Anisotropic chiral Rabi model with a Kerr term: lowest level of a sector

A doublet (σz = ±1, σ₊ = σ₋† = |↑⟩⟨↓|) couples to untruncated oscillators a and b. In units of a's quantum,
H = a†a + 2b†b + 1.5σz + 0.05a†²a² + (aσ₊ + a†σ₋) + 1.5(b†σ₊ + bσ₋).
Enclose the lowest energy E among the states that H connects to |0,0,↑⟩ (no quanta in a, none in b).

Bounds are rounded outwards (lower ones down, upper ones up). Gaps, misses and percentage errors come from the printed numbers.

bσ₋ annihilates |0,0,↑⟩, and a†σ₋ and b†σ₊ alternately generate |0,0,↑⟩, |1,0,↓⟩, |1,1,↑⟩, |2,1,↓⟩, |2,2,↑⟩, …. In this chain d(n) = ⟨n|H|n⟩ and β(n) = ⟨n−1|H|n⟩², counting sites from 0.
|j,j,↑⟩: d(2j) = j + 2j + 1.5 + 0.05j(j−1) = 0.05j² + 2.95j + 1.5, β(2j) = 2.25j.
|j+1,j,↓⟩: d(2j+1) = (j+1) + 2j − 1.5 + 0.05j(j+1) = 0.05j² + 3.05j − 0.5, β(2j+1) = j+1.
Thus d = 1.5, −0.5, 4.5, 2.6, 7.6, 5.8, 10.8, 9.1, … and β = 0, 1, 2.25, 2, 4.5, 3, 6.75, 4, ….

For any weight q > 0, a link can lower the energy by at most qψ(n)² + (β/q)ψ(n−1)², by a completed square. So H ≥ diag R, with R(n) = d(n) − q(n) − β(n+1)/q(n+1) and q(0) = 0. The weights q(2j) = 3j and q(2j+1) = 0.32(j+1) give
R(2j) = 0.05j² + 2.95j + 1.5 − 3j − 3.125 = 0.05j² − 0.05j − 1.625,
R(2j+1) = 0.05j² + 3.05j − 0.5 − 0.32(j+1) − 0.75 = 0.05j² + 2.73j − 1.57.
So R = −1.625, −1.57, −1.625, 1.21, −1.525, … and E ≥ R(0) = −1.625.

Now keep sites 0 to 5 exact. For the tail, q(2j) = 3j and q(2j+1) = 1.25(j+1) give
R(2j) = 0.05j² + 2.95j + 1.5 − 3j − 0.8 = 0.05j² − 0.05j + 0.7,
R(2j+1) = 0.05j² + 3.05j − 0.5 − 1.25(j+1) − 0.75 = 0.05j² + 1.8j − 2.5.
Beyond site 5, R(n) ≥ R(6) = 1 ≥ x = −1.293, so there the pivots of H − x, eliminated inwards by p(n) = d(n) − x − β(n+1)/p(n+1), are at least q(n). From q(6) = 9, rounding down:
p(5): 7.093 − 6.75/9 → 6.343
p(4): 8.893 − 3/6.343 → 8.42
p(3): 3.893 − 4.5/8.42 → 3.358
p(2): 5.793 − 2/3.358 → 5.197
p(1): 0.793 − 2.25/5.197 → 0.36
p(0): 2.793 − 1/0.36 → 0.015
All are positive, so E ≥ −1.293. The state ψ = (36, −100, 29, −12, 3, −1) has Σψ² = 12291 and Σdψ² = 1944 − 5000 + 3784.5 + 374.4 + 68.4 + 5.8 = 1177.1, and the links subtract 2(3600√1 + 2900√2.25 + 348√2 + 36√4.5 + 3√3) ≥ 17047, so ⟨H⟩ ≤ (1177.1 − 17047)/12291 ≤ −1.291.

The coupling lowers the level by S = d(1) − E ≈ 0.791. Each row is a separate certificate, whose pivots keep more digits than the worked ones.
last site kept | lower (pivots) | upper (chain cut there) | gap/S | time
1 | −1.58 | −0.91 | 0.85 | 4 ms
2 | −1.306 | −1.254 | 0.066 | 5 ms
3 | −1.2942 | −1.2858 | 0.011 | 5 ms
4 | −1.29159 | −1.29098 | 7.7e-4 | 4 ms
6 | −1.2913114 | −1.2913092 | 2.8e-6 | 4 ms
7 | −1.291310311 | −1.291310231 | 1.0e-7 | 4 ms

The bound −1.625 misses by 42% of S, of which 24% is ⟨R⟩ − R(0) and 76% the dropped squares. Uncertified, ⟨a†a⟩ ≈ 0.908, ⟨b†b⟩ ≈ 0.0816 and ⟨σz⟩ ≈ −0.654.

Second-order perturbation theory about site 1 gives −0.5 − 1/2 − 2.25/5 ≈ −1.450, which is too low by 20% of S.

With the couplings scaled by λ, new round weights, and the miss and S taken from each row's upper bound:
λ | bound from the least R | E | its miss/S
0.25 | −0.6063 | [−0.5584, −0.5583] | 82%
0.5 | −0.8125 | [−0.7235, −0.7234] | 40%
1.5 | −3.025 | [−2.083, −2.082] | 60%
2 | −4.30 | [−3.06, −3.05] | 49%
3 | −8.25 | [−5.60, −5.59] | 52%